Weighted clusters for a compass–Heisenberg-type model on the centred pyrochlore lattice, K = (1, 1, 1), J = 0.3

Spins 1/2 with Pauli matrices σ = (X, Y, Z) sit on the infinite centred pyrochlore lattice (an extra site inside every tetrahedron). Its 3D cell has six sites (A1 to A4, B1, B2), and A2(0,1,0) is A2 shifted by (0,1,0) cells. Each cell's 20 bonds form three symmetry classes:
class 1, K₁ = 1: x-bonds A1–A2, A1–A2(0,1,0), A3–A4, A3–A4(−1,0,−1); y-bonds A1–A3, A1–A3(1,0,0), A2–A4, A2–A4(0,−1,−1) (making a connected net)
class 2, K₂ = 1: x-bonds A2–A3, A2–A3(1,−1,0); y-bonds A1–A4, A1–A4(0,0,−1) (making chains)
class 3, K₃ = 1: x-bonds A2–B1(0,−1,0), A2–B2, A3–B1(−1,0,0), A3–B2; y-bonds A1–B1, A1–B2, A4–B1(0,0,1), A4–B2 (spokes, making a connected net)
H = Σ K σᵞᵢσᵞⱼ + J Σ σᵢ·σⱼ counts each bond once, with J = 0.3. Here γ is the bond's own axis. Bound the ground-state energy per site, e.

Bounds are rounded outwards (lower ones down, upper ones up). Gaps and percentages come from the printed numbers.

Let k₁, k₂, k₃ be the means of ⟨σᵞσᵞ⟩ over each class and c₁, c₂, c₃ those of ⟨σ·σ⟩ over each class. Then e = (4/3)k₁ + (2/3)k₂ + (4/3)k₃ + 0.4 c₁ + 0.2 c₂ + 0.4 c₃. A symmetry that permutes the bonds' axes permutes X, Y and Z with them, by a rotation that includes time reversal if the permutation is odd. One bond is diagonal in Bell states, with levels −1.9, −0.7, 1.3, 1.3. Term by term, e ≥ −(10/3) × 1.9 > −6.3334.

Any state bounds e from above. These repeat a unit along the given cell vectors, perhaps with commuting or disjoint gates on top, so that interval arithmetic can evaluate them on the infinite lattice.
optimized unit | repeated by | e ≤
six unentangled spins | (1,0,0) (0,1,0) (0,0,1) | −1.4552
six spins with 20 commuting gates exp(−iθSᶻSᶻ), one a bond, in local axes | (1,0,0) (0,1,0) (0,0,1) | −1.5523
one 16-site and two 1-site clusters | (1,1,1) (1,0,−1) (1,−1,0) | −1.5211
one 12-site cluster joined by two 4-site gates | (1,0,0) (0,1,2) (0,1,0) | −1.5521

For Anderson's cluster bound, spread one cell's total couplings, 8 for k₁, 4 for k₂, 8 for k₃, 2.4 for c₁, 1.2 for c₂ and 2.4 for c₃, over the matching terms in a cluster, to make an operator W. Averaged over its symmetry copies, ⟨W⟩ = 6e in the ground state, so e ≥ λ/6 for its lowest eigenvalue λ. The weights can be tuned, and other terms added with weights that cancel over equivalent places, since neither changes that average. These are five of 38 clusters tried with tuned weights, each the best trade-off of bound and simplicity in its size range, except III, picked as a weaker contrast:
I, a tetrahedron with two of its 13 neighbours: A2, A3, A4, B2, A1, A1(−1,0,0)
II, a tetrahedron with four of its 13 neighbours: A2, A3, A4, B2, A1, A1(−1,0,0), A2(−1,1,0), A4(−1,0,−1)
III, a tetrahedron with four of its 17 neighbours: A1, A2, A3, A4, B1, B1(−1,0,0), B1(0,−1,0), B1(0,0,1)
IV, A1 with its eight neighbours and two further sites: A1, B1, B2, A2, A2(0,1,0), A3, A3(1,0,0), A4, A4(0,0,−1), B1(−1,0,0), B2(1,0,0)
V, a triangle with its ten neighbours: A2, A3, B2, B1(−1,0,0), B1(0,−1,0), A1(−1,0,0), A4(0,−1,−1), A1(0,−1,0), A4(−1,0,−1), A2(−1,1,0), A3(1,−1,0), A1, A4

The table has certified lower bounds on e, with the number of free weights in brackets. The gap is from a row's best bound to the best trial state's energy, relative to that energy's magnitude, 1.5523.
cluster | sites | bonds by class | equal weights | tuned weights | added pair terms | added four-site terms | gap | seconds
I | 6 | 5+2+4 | −1.9882 | −1.7328 (16) | −1.7290 (32) | −1.7151 (107) | 10% | 0.6
II | 8 | 8+4+4 | −1.9936 | −1.7053 (26) | −1.6995 (61) | not run | 9.5% | 2
III | 8 | 4+2+4 | −3.2287 | none free | none free | none free | 108% | 0.2
IV | 11 | 8+4+10 | −1.9429 | −1.6649 (16) | −1.6583 (44) | not run | 6.8% | 8
V | 13 | 12+6+12 | −1.6754 | −1.6429 (26) | −1.6365 (70) | not run | 5.4% | 61
On V, tuned weights close 26% of the gap from −1.6754 and added pair terms 5.2%. The 6 sites of I beat the 8 of III by 1.5136.

Number the sites of III from 1 to 8. Equal weights put 2 for k₁ on 1–2, 1–3, 2–4, 3–4; 2 for k₂ on 1–4, 2–3; 2 for k₃ on 1–5, 2–7, 3–6, 4–8; 0.6 for c₁ on 1–2, 1–3, 2–4, 3–4; 0.6 for c₂ on 1–4, 2–3; 0.6 for c₃ on 1–5, 2–7, 3–6, 4–8. Interval Cholesky factorization proves W ≥ −19.3718, so e ≥ −3.2287.

The best lower bound is the table's entry for V with added pair terms, whose certificate isn't printed. So −1.6365 ≤ e ≤ −1.5523, which is 0.0971 to 0.1813 below the unentangled state's −1.4552.
uncertified mean | optimum of cluster V | best trial state | difference × coefficient in e
k₁ | −0.5021 | −0.4743 | 0.0371
k₂ | −0.2830 | −0.3319 | −0.0326
k₃ | −0.2925 | −0.2776 | 0.0199
c₁ | −0.3861 | −0.2164 | 0.0679
c₂ | −0.5878 | −0.6915 | −0.0207
c₃ | −0.2905 | −0.2592 | 0.0125
The last column adds up to 0.0841, which differs from cluster V's gap of 0.0842 owing to rounding.

Retuning cluster IV, without added terms, at other values of J gives these bounds, beside some of its uncertified means:
J | e ≥ | c₁ | c₂ | c₃
−0.3 | −1.4845 | 0.43 | 0.56 | 0.70
−0.1 | −1.3045 | −0.08 | −0.26 | 0.14
0.1 | −1.4319 | −0.35 | −0.50 | −0.14
0.5 | −1.9509 | −0.41 | −0.73 | −0.37
0.7 | −2.2723 | −0.40 | −0.78 | −0.47
1.1 | −2.9758 | −0.42 | −0.69 | −0.59
Used as a trial state at another J, the original ground state has energy e + ((4/3)c₁ + (2/3)c₂ + (4/3)c₃)(J − 0.3), which can't be below that row's bound. Since e ≤ −1.5523, J = 1.1 gives (4/3)c₁ + (2/3)c₂ + (4/3)c₃ ≥ (−2.9758 + 1.5523)/0.8 ≥ −1.780 and J = −0.1 gives (4/3)c₁ + (2/3)c₂ + (4/3)c₃ ≤ (−1.3045 + 1.5523)/(−0.4) ≤ −0.619.